Pairing of 40 active spin-½ atoms in shells of a 2:1 prolate trap: quasi-spin bounds

Above six frozen levels, the model keeps three levels at ε = 0, 1, 2 (in model units), with room for Ω = 10, 10, 15 time-reversed pairs. All 40 spin-½ atoms are paired (seniority 0). With p_j pairs in level j, and S₊ = Σ S_j₊ creating a pair in any state,
H = 2 p₂ + 4 p₃ − G S₊S₋, G = 0.15.
Bound the lowest energy E in this sector.

Bounds are rounded outwards (lower ones down, upper ones up), and the terms that go into them to the safe side. Gaps come from the printed numbers, unless stated otherwise.

The levels are quasi-spins 5, 5, 15/2, with S_j₊S_j₋ = p_j(Ω_j − p_j + 1). The Fermi sea p = (10, 10, 0) gives E ≤ 20 − 0.15·(10·1 + 10·1) = 17. The total quasi-spin is ≤ 35/2, so its Casimir gives S₊S₋ ≤ 20·16 = 320 and E ≥ 20 − 0.15·320 = −28. The state φ that attains 320 fills each level to 4/7, and has energy (4/7)·80 − 48 ≤ −2.28.

Pair vibrations (RPA). Close the lowest two levels, with 20 pairs and energy 20. Let b = S_j₋/√Ω_j above and S_j₊/√Ω_j below. Then b†b is at most the number of excitations and [b, b†] ≤ 1, so Bogoliubov's sum of squares for true bosons, if stable, still bounds H from below. Give the bosons the coupling 0.035, and bound the other 0.115 of G by the Casimir. The modes solve
10/z + 10/(z − 2) + 15/(4 − z) = 1/0.035.
At z = 2.801 the left side is at most 3.571 + 12.485 + 12.511 < 1/0.035, so this chemical potential is stable, and the roots below that are ≤ 0.329 and 2.801. Their shifts from the closed levels give the zero-point energy, so E ≥ 20 − (0.329 − 0) − (2.801 − 2) − 0.115·320 ≥ −17.93.

Cauchy–Schwarz. Here the hole ordering S₊S₋ = S₋S₊ + 5 does better. With weights w = 0.25, 0.3, 0.45 of sum 1, S₋S₊ ≤ Σ S_j₋S_j₊/w_j, so H ≥ Σ f_j(p_j) − 0.75 with convex f_j:
f₁ = −(0.15/0.25)(p + 1)(10 − p), increments −4.80, −3.60, −2.40, −1.20, …, 6.00
f₂ = 2 p − (0.15/0.3)(p + 1)(10 − p), increments −2.00, −1.00, 0, 1.00, …, 7.00
f₃ = 4 p − (0.15/0.45)(p + 1)(15 − p), increments −0.33, 0.33, 1.00, 1.67, …, 9.00
The 20 smallest increments end at 3.60 (next: 3.67) and give p = (8, 6, 6), so E ≥ −10.8 − 2 + 3 − 0.75 ≥ −10.55.

Barta. No off-diagonal element of H is positive, so E is at least the least local energy Hψ/ψ of any ψ > 0. With the amplitude Π x_j^p_j on each placement of the 20 pairs, Hψ/ψ = Σ 2ε_j p_j − G[20 + (Σ p_j/x_j)(Σ (Ω_j − p_j) x_j)]. For x = 1, 0.751, 0.497, the five lowest of the 106 fillings p and the highest are
(10, 10, 0): 20 − 0.15·(20 + 23.316·7.455) ≥ −9.08
(5, 0, 15): 60 − 0.15·(20 + 35.182·12.51) ≥ −9.02
(0, 5, 15): 70 − 0.15·(20 + 36.839·13.755) ≥ −9.01
(4, 1, 15): 62 − 0.15·(20 + 35.513·12.759) ≥ −8.97
(1, 4, 15): 68 − 0.15·(20 + 36.508·13.506) ≥ −8.97
(3, 10, 7): 48 − 0.15·(20 + 30.401·10.976) ≥ −5.06
So E ≥ −9.08.

Two-level pieces. Write H as a sum of two pieces, each with one step of the spectrum and a share of G, so that E is at least the sum of their minima. With q pairs above level k, a piece is tridiagonal in q, for two quasi-spins that Perron–Frobenius makes maximal.
k | piece | quasi-spins | q | lowest ≥
1 | 2 q − 0.066 S₊S₋ | 5, 25/2 | 10 to 20 | 4.632
2 | 2 q − 0.084 S₊S₋ | 10, 15/2 | 0 to 15 | −12.713
Summing both, E ≥ −8.09.

The projected BCS state (S₁₊ + 0.69 S₂₊ + 0.46 S₃₊)²⁰|0⟩/20! has a squared norm of about 466, the t²⁰ coefficient of (1 + t)¹⁰ (1 + 0.4761 t)¹⁰ (1 + 0.2116 t)¹⁵. It has ⟨p⟩ ≈ 7.74, 6.14, 6.12 and, from unrounded values, Σ 2ε_j⟨p_j⟩ ≤ 36.77233 and ⟨S₊S₋⟩ ≥ 290.61873, so E ≤ 36.77233 − 0.15·290.61873 ≤ −6.8204. Barta's least and greatest local energies Hψ/ψ for a converged ψ > 0 (106 components, 10 ms) give −6.8235 ≤ E ≤ −6.8234, with ⟨p⟩ ≈ 7.72, 6.14, 6.14. That upper bound is a gain of 23.8234 on the sea, of which this projected state misses 0.013%.

The column G = 0.15 gives the gap from each lower bound above to −6.8234, as a share of that gain. The other two use their own gains, and retuned, unrounded bounds.
method | G = 0.0375 | G = 0.15 | G = 0.6 | time
Casimir | 2910% | 89% | 16% | <1 ms
bosons | 201% | 47% | 9.3% | 40 ms
Cauchy–Schwarz | 28% | 16% | 11% | 40 ms
Barta | 516% | 9.5% | 0.42% | 30 ms
two-level pieces | 135% | 5.3% | 0.22% | 8 ms